A correlation in the repulsive lattice gas on the prismatic pentagonal lattice

The infinite prismatic pentagonal lattice has sites A, B and C in each cell (x,y). The bonds are A–B, A–B(−1,0), A–C(0,−1), B–C, C–C(1,0) and their translates, where a bare letter means cell 0. Each site holds n = 0 or 1 particles. The Boltzmann weight has a factor (1/3)^(nᵢnⱼ) for each bond. Bound ⟨nᵢnⱼ⟩ on sites A and B(−1,0), averaged over the lattice's symmetries, in any periodic Gibbs state.

Bounds are rounded outwards (lower ones down, upper ones up), and the gaps between them come from the printed numbers.

Averaging over lattice symmetries keeps a state Gibbs. In a Gibbs state any finite set of free sites has Boltzmann probabilities given its boundary (the Dobrushin–Lanford–Ruelle equations), but the boundary's distribution is unknown. So any quantity's average lies between its least and greatest conditional mean, and terms that average to zero by symmetry may be added to it first. The tables give these conditional means, with one boundary state for each distinct row of means, and in each ⟨X⟩ is the wanted average.

Let site 0 = A be free, with the boundary 1 = B, 2 = B(−1,0), 3 = C(0,−1). Take X = (n₀n₁ + n₀n₂)/2, Y = n₀ and V = (n₁ + n₂)/2. By symmetry ⟨Y⟩ = ⟨V⟩.
boundary | odds 0:1 | X | Y | V | X + (1/34)(Y − V) | X + (1/6)(Y − V)
000 | 1:1 | 0 | 1/2 | 0 | 0.015 | 1/12
001 | 3:1 | 0 | 1/4 | 0 | 1/136 | 0.042
010 | 3:1 | 1/8 | 1/4 | 1/2 | 0.118 | 1/12
011 | 9:1 | 1/20 | 1/10 | 1/2 | 0.038 | −0.017
110 | 9:1 | 1/10 | 1/10 | 1 | 0.074 | −0.050
111 | 27:1 | 1/28 | 1/28 | 1 | 1/136 | −0.125
X + (1/34)(Y − V) is least at 001 and 111, so ⟨X⟩ ≥ 1/136. X + (1/6)(Y − V) is greatest at 000 and 010, so ⟨X⟩ ≤ 1/12.

Let sites 0 = C(0,−1) and 1 = A be free, with the boundary 2 = B(0,−1), 3 = C(1,−1), 4 = C(−1,−1), 5 = B, 6 = B(−1,0). Take X = (n₁n₅ + n₁n₆)/2, Y = n₁, V = (n₅ + n₆)/2 and W = n₂. By symmetry ⟨Y⟩ = ⟨V⟩ and ⟨W⟩ = ⟨V⟩.
boundary | odds 00:01:10:11 | X | Y | V | W | X + (2/37)(Y − V) − (1/318)(W − V) | X + (7/43)(Y − V) − (1/166)(W − V)
00000 | 3:3:3:1 | 0 | 2/5 | 0 | 0 | 0.022 | 0.065
00001 | 9:3:9:1 | 1/11 | 2/11 | 1/2 | 0 | 0.075 | 0.042
00011 | 27:3:27:1 | 2/29 | 2/29 | 1 | 0 | 0.022 | −0.077
00100 | 9:9:3:1 | 0 | 5/11 | 0 | 0 | 0.025 | 0.074
00101 | 27:9:9:1 | 5/46 | 5/23 | 1/2 | 0 | 0.095 | 0.066
00111 | 81:9:27:1 | 5/59 | 5/59 | 1 | 0 | 0.038 | −0.058
01100 | 27:27:3:1 | 0 | 14/29 | 0 | 0 | 0.026 | 0.0786
01101 | 81:27:9:1 | 7/59 | 14/59 | 1/2 | 0 | 0.106 | 0.0789
01111 | 243:27:27:1 | 14/149 | 14/149 | 1 | 0 | 0.048 | −0.048
10000 | 9:9:3:1 | 0 | 5/11 | 0 | 1 | 0.0214 | 0.068
10001 | 27:9:9:1 | 5/46 | 5/23 | 1/2 | 1 | 0.092 | 0.060
10011 | 81:9:27:1 | 5/59 | 5/59 | 1 | 1 | 0.035 | −0.064
10100 | 27:27:3:1 | 0 | 14/29 | 0 | 1 | 0.023 | 0.073
10101 | 81:27:9:1 | 7/59 | 14/59 | 1/2 | 1 | 0.103 | 0.073
10111 | 243:27:27:1 | 14/149 | 14/149 | 1 | 1 | 0.045 | −0.054
11100 | 81:81:3:1 | 0 | 41/83 | 0 | 1 | 0.024 | 0.074
11101 | 243:81:9:1 | 41/334 | 41/167 | 1/2 | 1 | 0.107 | 0.078
11111 | 729:81:27:1 | 41/419 | 41/419 | 1 | 1 | 0.049 | −0.049
X + (2/37)(Y − V) − (1/318)(W − V) is least at 10000, so ⟨X⟩ ≥ 0.0214. X + (7/43)(Y − V) − (1/166)(W − V) is greatest at 01101, so ⟨X⟩ ≤ 0.0789.

Let sites 0 = B(−1,0) and 1 = A be free, with the boundary 2 = A(−1,0), 3 = C(−1,0), 4 = B, 5 = C(0,−1). Take X = n₀n₁ and Y = (n₀n₂ + n₁n₄)/2. By symmetry ⟨X⟩ = ⟨Y⟩.
boundary | odds 00:01:10:11 | X | Y | X − (1/4)(X − Y) | X − (4/15)(X − Y)
0000 | 3:3:3:1 | 1/10 | 0 | 0.075 | 0.073
0001 | 9:3:9:1 | 1/22 | 0 | 0.034 | 0.033
0010 | 9:3:9:1 | 1/22 | 1/11 | 0.057 | 0.058
0011 | 27:3:27:1 | 1/58 | 1/29 | 0.022 | 0.022
0101 | 27:9:9:1 | 1/46 | 0 | 3/184 | 0.016
0110 | 27:9:9:1 | 1/46 | 5/46 | 0.043 | 0.045
0111 | 81:9:27:1 | 1/118 | 5/118 | 0.017 | 0.018
1010 | 27:9:9:1 | 1/46 | 5/23 | 0.071 | 17/230
1011 | 81:9:27:1 | 1/118 | 19/118 | 0.047 | 0.049
1111 | 243:27:27:1 | 1/298 | 14/149 | 0.026 | 0.028
X − (1/4)(X − Y) is least at 0101, so ⟨X⟩ ≥ 3/184. X − (4/15)(X − Y) is greatest at 1010, so ⟨X⟩ ≤ 17/230.

Let sites 0 = A, 1 = B and 2 = A(1,0) be free, with the boundary 3 = B(−1,0), 4 = C(0,−1), 5 = C, 6 = B(1,0), 7 = C(1,−1). Take X = (n₀n₁ + n₁n₂)/2 and Y = (n₀n₃ + n₂n₆)/2. By symmetry ⟨X⟩ = ⟨Y⟩.
boundary | X | Y | X − (1/8)(X − Y)
00000 | 1/13 | 0 | 7/104
00001 | 1/16 | 0 | 0.055
00010 | 1/16 | 11/112 | 0.067
00011 | 4/73 | 11/292 | 0.053
00100 | 1/31 | 0 | 0.028
00101 | 7/256 | 0 | 0.024
00110 | 7/256 | 29/256 | 0.038
00111 | 4/163 | 29/652 | 0.027
01001 | 5/122 | 0 | 0.036
01010 | 5/122 | 23/244 | 0.048
01011 | 19/640 | 23/640 | 0.030
01101 | 5/266 | 0 | 5/304
01110 | 5/266 | 59/532 | 0.030
01111 | 19/1360 | 59/1360 | 0.018
10010 | 5/122 | 23/122 | 0.059
10011 | 19/640 | 41/320 | 0.042
10110 | 5/266 | 59/266 | 0.044
10111 | 19/1360 | 13/85 | 0.031
11011 | 7/421 | 59/842 | 0.023
11111 | 7/871 | 0.086 | 0.018
X − (1/8)(X − Y) is least at 01101, so ⟨X⟩ ≥ 5/304. X − (1/8)(X − Y) is greatest at 00000, so ⟨X⟩ ≤ 7/104.

Using every such identity gives a linear program for the boundary states' probabilities. Each row below adds one set of free sites, which replaces any that it contains. Gaps are relative to |⟨nᵢnⱼ⟩|, which is 0.0510 at the last row's midpoint.
region added | unknowns | ⟨nᵢnⱼ⟩ ≥ | ⟨nᵢnⱼ⟩ ≤ | gap | time
each single site | 15 | 0.013 | 0.074 | 120% | 0.01 s
B(−1,0), A | 19 | 0.043 | 0.060 | 33% | <0.01 s
C(0,−1), A | 30 | 0.047 | 0.060 | 25% | 0.01 s
C, C(1,0) | 54 | 0.047 | 0.060 | 25% | 0.02 s
A, B, A(1,0) | 64 | 0.0491 | 0.0531 | 7.8% | 0.02 s
B(−1,0), C(−1,0), A | 108 | 0.0494 | 0.0520 | 5.1% | 0.04 s
B(−1,0), A, B, A(1,0) | 124 | 0.0502 | 0.0517 | 2.9% | 0.05 s
A, B, A(1,0), B(1,0), A(2,0) | 160 | 0.05042 | 0.05139 | 1.9% | 0.09 s
C(1,−1), A, B, A(1,0), B(1,0), A(2,0) | 96 | 0.05051 | 0.05134 | 1.6% | 0.07 s
B(−1,0), A, B, C, A(1,0), B(1,0), A(2,0) | 280 | 0.05066 | 0.05126 | 1.2% | 0.7 s

In row 9, the range is [0.0234, 0.0736] from one region and its own symmetries alone, [0.0469, 0.0526] with identities between single sites and [0.0504, 0.0514] with those between pairs. The largest shifts, in total variation, that each neighbour alone can cause in a site's distribution sum to as much as 4×1/4 = 1.00, so Dobrushin's criterion does not apply. With the weight (1/3)^(nᵢnⱼ) changed to w^(nᵢnⱼ), row 9 gives [0.0164, 0.0172] at w = 1/8, [0.0276, 0.0285] at w = 1/5, [0.0855, 0.0862] at w = 1/2 and [0.1293, 0.1296] at w = 2/3.